Certifying the spin gap of a 10-site piece of the triangular lattice in the Hubbard model

The sites, with one orbital each, lie on a triangular grid:

 1   2   3   4
   5   6   7
     8   9
      10

The 18 nearest-neighbour bonds are 1–2–3–4, 5–6–7, 8–9–10, 1–5, 2–5, 2–6, 3–6, 3–7, 4–7, 5–8, 6–8, 6–9, 7–9 and 8–10. The Hamiltonian is H = −t Σ hᵢⱼ + U Σ nᵢ↑nᵢ↓, where hᵢⱼ = Σσ (c†ᵢσ cⱼσ + h.c.) hops along a bond. Here t = −1 and U = 2, so energies are in units of |t|.

For six electrons in this finite lattice model, E(S) is the lowest energy with total spin S. Which spin lies lowest, and by how much?

Bounds are rounded outwards (lower ones down, upper ones up). Gaps and ratios come from the rounded numbers.

The one-electron levels are −2 (twice), −1.532 (twice), −0.347 (twice), 0, 1.879 (twice) and 4, so six free electrons leave an open shell, with two in the two orbitals at −1.532.

S | multiplets | free electrons | E(S) ≤ (numerical eigenvector)
0 | 4,950 | −11.06 | −9.607
1 | 6,930 | −11.06 | −9.694
2 | 2,310 | −9.41 | −8.653
3 | 210 | −7.76 | −7.758

The trial states suggest Δ = E(0) − E(1) ≈ 0.087, but a positive lower bound on Δ needs a lower bound on E(0) above −9.694. We minimize ⟨H⟩ over moments for which ⟨A†B⟩ is a positive semidefinite matrix, and verify the dual solution in interval arithmetic. The sector enters as ⟨A†Z⟩ = 0 for Z = Σnᵢ − 6 and the total Sᶻ − S and S⁺, which annihilate a multiplet's top state. Moments are averaged over the six permutations of the sites that preserve H. Rung 0 draws A and B from 1, cᵢσ, nᵢ, nᵢ↑nᵢ↓, cᵢ↑cᵢ↓ and the spins Sᵢ, and each later rung adds a family, all together with adjoints, spin-rotated images and i ↔ j.

rung | added | moments | seconds | E(0) ≥ | E(1) ≥ | Δ ≥ | Δ ≤
0 | – | 72 and 127 | 0.1 | −11.065 | −11.065 | −1.371 | 1.458
1 | nᵢ↓cᵢ↑ on the 10 sites | 98 and 179 | 0.1 | −10.455 | −10.090 | −0.761 | 0.483
2 | Sᶻᵢcⱼ↑ + S⁻ᵢcⱼ↓ on the 18 bonds | 288 and 584 | 0.7 | −10.012 | −9.901 | −0.318 | 0.294
3 | Sᶻᵢcₖ↑ + S⁻ᵢcₖ↓ on the 18 pairs i, k two bonds apart | 625 and 1347 | 5.0 | −9.869 | −9.821 | −0.175 | 0.214
4 | c†ⱼ↓cᵢ↑cᵢ↓ on the 18 bonds | 1045 and 2249 | 12 | −9.857 | −9.803 | −0.163 | 0.196
5 | nᵢcⱼ↑ on the 18 bonds | 1582 and 3368 | 42 | −9.816 | −9.760 | −0.122 | 0.153
6 | c†ᵢσ cⱼσ′ and cᵢσ cⱼσ′ on the 18 bonds | 1718 and 3755 | 57 | −9.792 | −9.755 | −0.098 | 0.148

No rung proves Δ > 0: the last leaves 0.185 between the bounds on E(0), which is 2.1 times the expected gap. The differences of each rung's two lower bounds, −0.365, −0.111, −0.048, −0.054, −0.056 and −0.037 from rung 1 on, are only estimates, and rungs 1, 2, 3, 4, 5 and 6 have the sign opposite to the trial states'.

Fixing Sᶻ = 0 alone could never prove this order, since the triplet has such a component too. At rung 3 the bound with no condition on the spin is −9.874, against −9.869 for S = 0.

Some uncertified moments at rung 6, beside the symmetry-averaged trial states', are:

moment | S = 0, optimum | S = 0, trial | S = 1, optimum | S = 1, trial
⟨Sᶻ₁⟩ | 0.000 | 0.000 | 0.144 | 0.150
⟨Sᶻ₂⟩ | 0.000 | 0.000 | 0.098 | 0.098
⟨Sᶻ₆⟩ | 0.000 | 0.000 | −0.019 | −0.035
⟨h₁₂⟩ | −0.631 | −0.644 | −0.626 | −0.629
⟨h₂₃⟩ | −0.789 | −0.786 | −0.783 | −0.787
⟨h₂₅⟩ | −0.339 | −0.286 | −0.348 | −0.335
⟨h₂₆⟩ | −0.570 | −0.586 | −0.579 | −0.591
electrons per orbital at −2.000 | 1.853 | 1.864 | 1.887 | 1.918
electrons per orbital at −1.532 | 1.044 | 1.035 | 1.010 | 0.994
electrons per orbital at −0.347 | 0.062 | 0.059 | 0.063 | 0.050
electrons per orbital at 0.000 | 0.051 | 0.055 | 0.053 | 0.049

For other values of U the first rungs give these lower bounds on Δ.

U | E(1) ≤ | E(0) ≤ | difference | rung 1 | rung 2 | rung 3 | rung 4
−8 | −22.862 | −27.701 | −4.839 | −6.002 | −5.820 | −5.790 | −5.517
−2 | −13.236 | −13.925 | −0.689 | −1.332 | −1.128 | −1.074 | −0.990
1 | −10.279 | −10.209 | 0.070 | −0.374 | −0.161 | −0.059 | −0.054
4 | −8.977 | −8.909 | 0.068 | −1.292 | −0.579 | −0.394 | −0.371
8 | −8.388 | −8.354 | 0.034 | −1.744 | −0.791 | −0.614 | −0.577
16 | −8.036 | −8.016 | 0.020 | −2.009 | −0.897 | −0.737 | −0.692